An electron in a nanocrystal of cubic symmetry with 30 facets

In nm, the crystal is cut out by x ≤ 5 and 3x + y + z ≤ 16, with their images under every permutation and sign change of x, y and z. Bound the lowest eigenvalue λ of the continuum −∇² with hard walls, and the confinement energy 38.1λ/m meV for an effective mass of m = 0.25 electron masses.

Bounds are rounded outwards (lower ones down, upper ones up). Gaps, percentages and energies in meV come from the printed bounds.

facet | copies | corners | area | distance from (0, 0, 0) | copies×area/distance
x = 5 | 6 | (5, 0, −1), (5, 1, 0), (5, 0, 1), (5, −1, 0) | 2 | 5 | 12/5
3x + y + z = 16 | 24 | (5, 0, 1), (5, 1, 0), (4, 4, 0), (16/5, 16/5, 16/5), (4, 0, 4) | 41√11/10 | 16√11/11 | 1353/20

The volume is 20 + 2624/5 = 2724/5, and a ball of that volume has a lower level (Faber–Krahn), so λ ≥ 0.3844. A trial state that is constant on scaled copies of the surface gives λ ≤ π²Σ(area/distance)/(3×volume) ≈ π²×70.050/(3×544.80), at most 0.4231.

The section at height z or −z has the area S = 84 − 8z − z² for 0 ≤ z ≤ 1, 256/3 − 32z/3 + z²/3 for 1 ≤ z ≤ 16/5, −512/3 + 448z/3 − 74z²/3 for 16/5 ≤ z ≤ 4 and 512 − 192z + 18z² for 4 ≤ z ≤ 5. By Faber–Krahn in the plane it costs at least V = (2.4048255…)²π/S, so the lowest level of −f″ + Vf is a lower bound. With each slab's least V, integrate −f″ + Vf = 0.359f downwards from f(5) = 0:

down to z | largest S | V ≥ | −f′/f
4.75 | 6.125 | 2.96 | 4.21
4.5 | 12.50 | 1.45 | 2.21
4.25 | 21.125 | 0.860 | 1.51
4 | 32.00 | 0.567 | 1.13
3.75 | 42.46 | 0.427 | 0.897
3.5 | 49.83 | 0.364 | 0.734
3.25 | 54.13 | 0.335 | 0.615
3 | 56.33 | 0.322 | 0.525
2.75 | 58.52 | 0.310 | 0.453
2.5 | 60.75 | 0.299 | 0.393
2.25 | 63.02 | 0.288 | 0.342
2 | 65.33 | 0.278 | 0.296
1.75 | 67.69 | 0.268 | 0.255
1.5 | 70.08 | 0.259 | 0.216
1.25 | 72.52 | 0.250 | 0.179
1 | 75.00 | 0.242 | 0.143
0.75 | 77.44 | 0.234 | 0.108
0.5 | 79.75 | 0.227 | 0.073
0.25 | 81.94 | 0.221 | 0.038
0 | 84.00 | 0.216 | 0.0017

With no node and f still growing at the middle, λ ≥ 0.359. Among states even under x → −x, y → −y and z → −z, Liu's Crouzeix–Raviart bound (9756 faces) puts the first two levels above 0.373 and 1.15. Given the second, Lehmann–Goerisch turns each Ritz upper bound into a lower one, here with polynomials on 72 tetrahedra:

degree | functions | lower | upper | gap/upper | time
2 | 115 | 0.3893 | 0.3952 | 1.5% | 10 ms
3 | 366 | 0.39120 | 0.39163 | 0.11% | 30 ms
4 | 842 | 0.39133 | 0.39145 | 0.031% | 70 ms
6 | 2757 | 0.391380 | 0.391399 | 0.0049% | 0.4 s

With 0.391380 ≤ λ ≤ 0.391399, the energy is 59.6463 to 59.6493 meV, of which Faber–Krahn proves 98% and the slices 92%. The lowest level that is odd under x → −x lies in [0.79956, 0.79990], by the same method, so it is 62.203 to 62.259 meV higher.